Random pinning in a harmonic maple-leaf lattice: the zero-point energy

Atoms of mass 1 on the infinite maple-leaf lattice (the 3.3.3.3.6 tiling, whose bonds form disjoint hexagons, disjoint triangles and dimers) have one displacement x each. A site has 2 hexagon bonds, 2 triangle bonds and 1 dimer bond. A bond costs ½K(x_i − x_j)², with K = 2 (hexagon), 2 (triangle) and 1 (dimer), and each site has a tether x². Independently, with probability 1/2, each tether is removed.
Bound the quantum ground-state energy per atom, e, with ħ = 1.

Bounds and ranges, including those in percent, are rounded outwards (lower ends down, upper ends up). Gaps and other percentages come from the printed bounds.

Let ξ = 1 or 0 be the factor on a tether's stiffness, so that ξ_k = ⟨ξᵏ⟩ = 1/2 for every k ≥ 1. With D the force-constant matrix in mass-weighted coordinates, e = ½ tr √D per atom. This is 1.620939 to 1.620940 if every ξ = 1, and 1.439827 to 1.439864 if every ξ = 0. It is jointly concave in the ξ's and, as a trace norm, jointly convex in their square roots. By Jensen's inequality, the uniform crystal with ξ = 1/2 gives e ≤ 1.5354, and that with ξ = 1/4 = ⟨√ξ⟩² gives e ≥ 1.4894. Raising one ξ lowers D^(−1/2), and with it the slope of e in any other, so e is also concave in the probability. Two pure domains thus give e ≥ 1/2 × 1.620939 + 1/2 × 1.439827 ≥ 1.5303.

At most μ₀ = 1 mode per atom can have ω > 0. The moments μ_k = tr Dᵏ per atom are sums over closed walks on the atoms. Staying has the weight (9 + 2ξ)/m, and stepping along a bond −K/m. Using one tether j times brings a factor ξ_j:
μ₁ = 9 + 2ξ₁ = 10
μ₂ = 98 + 36ξ₁ + 4ξ₂ = 118
μ₃ = 1148 + 588ξ₁ + 108ξ₂ + 8ξ₃ = 1500
μ₄ = 14024 + 9184ξ₁ + 2216ξ₂ + 136ξ₁² + 288ξ₃ + 16ξ₄ = 19910

Now 2e sums ω over the modes, and μ_k sums ω²ᵏ. By Hölder's inequality, e ≤ ½√(μ₀μ₁) ≤ 1.5812 and e ≥ ½√(μ₁³/μ₂) ≥ 1.4555. Polynomials that are nonnegative for ω ≥ 0 and have no odd power beyond ω, summed over the modes, do better:
(ω − 2)²(ω − 4)²(ω² + 12ω + 44) = ω⁶ − 48ω⁴ + 1200ω² − 3456ω + 2816 ≥ 0, so 6912e ≤ 2816μ₀ + 1200μ₁ − 48μ₂ + μ₃, or e ≤ 1.5411.
ω(ω − 3)²(ω − 4)²(61ω³ + 854ω² + 4309ω + 8232) = 61ω⁸ − 3194ω⁶ + 64621ω⁴ − 762480ω² + 1185408ω ≥ 0, so 2370816e ≥ 762480μ₁ − 64621μ₂ + 3194μ₃ − 61μ₄, or e ≥ 1.5083.

Such polynomials with n double roots need the moments up to μ_2n, and the best roots are Gauss nodes. The moments are exact, from an expansion in the fluctuations of ξ with the listed number of terms.
n | μ_2n/μ_(2n−1) | terms | e ≥ | e ≤ | gap/upper bound | seconds from n − 1 to n
2 | 13.3 | 26 | 1.5140 | 1.5378 | 1.5% | 0.002
3 | 14.0 | 89 | 1.5271 | 1.5333 | 0.40% | 0.003
4 | 14.4 | 282 | 1.53051 | 1.53258 | 0.14% | 0.005
5 | 14.7 | 863 | 1.53162 | 1.53239 | 0.050% | 0.007
6 | 14.9 | 2592 | 1.532044 | 1.532329 | 0.019% | 0.02
8 | 15.2 | 22339 | 1.532264 | 1.532310 | 0.0030% | 0.2
10 | 15.3 | 186031 | 1.532299 | 1.532307 | 0.00052% | 2
In all, 1.532299 ≤ e ≤ 1.532307.

The random mixture lies 0.123% to 0.126% above two pure domains. At other probabilities, with n = 11:
probability | μ₁ | μ₂ | e ≥ | e ≤ | excess over domains
0.1 | 10.8 | 134 | 1.603402 | 1.603403 | 0.035% to 0.036%
0.25 | 10.5 | 128 | 1.576933 | 1.576934 | 0.080% to 0.081%
0.75 | 9.5 | 108 | 1.486805 | 1.486835 | 0.112% to 0.117%
0.9 | 9.2 | 102 | 1.458821 | 1.458948 | 0.05% to 0.07%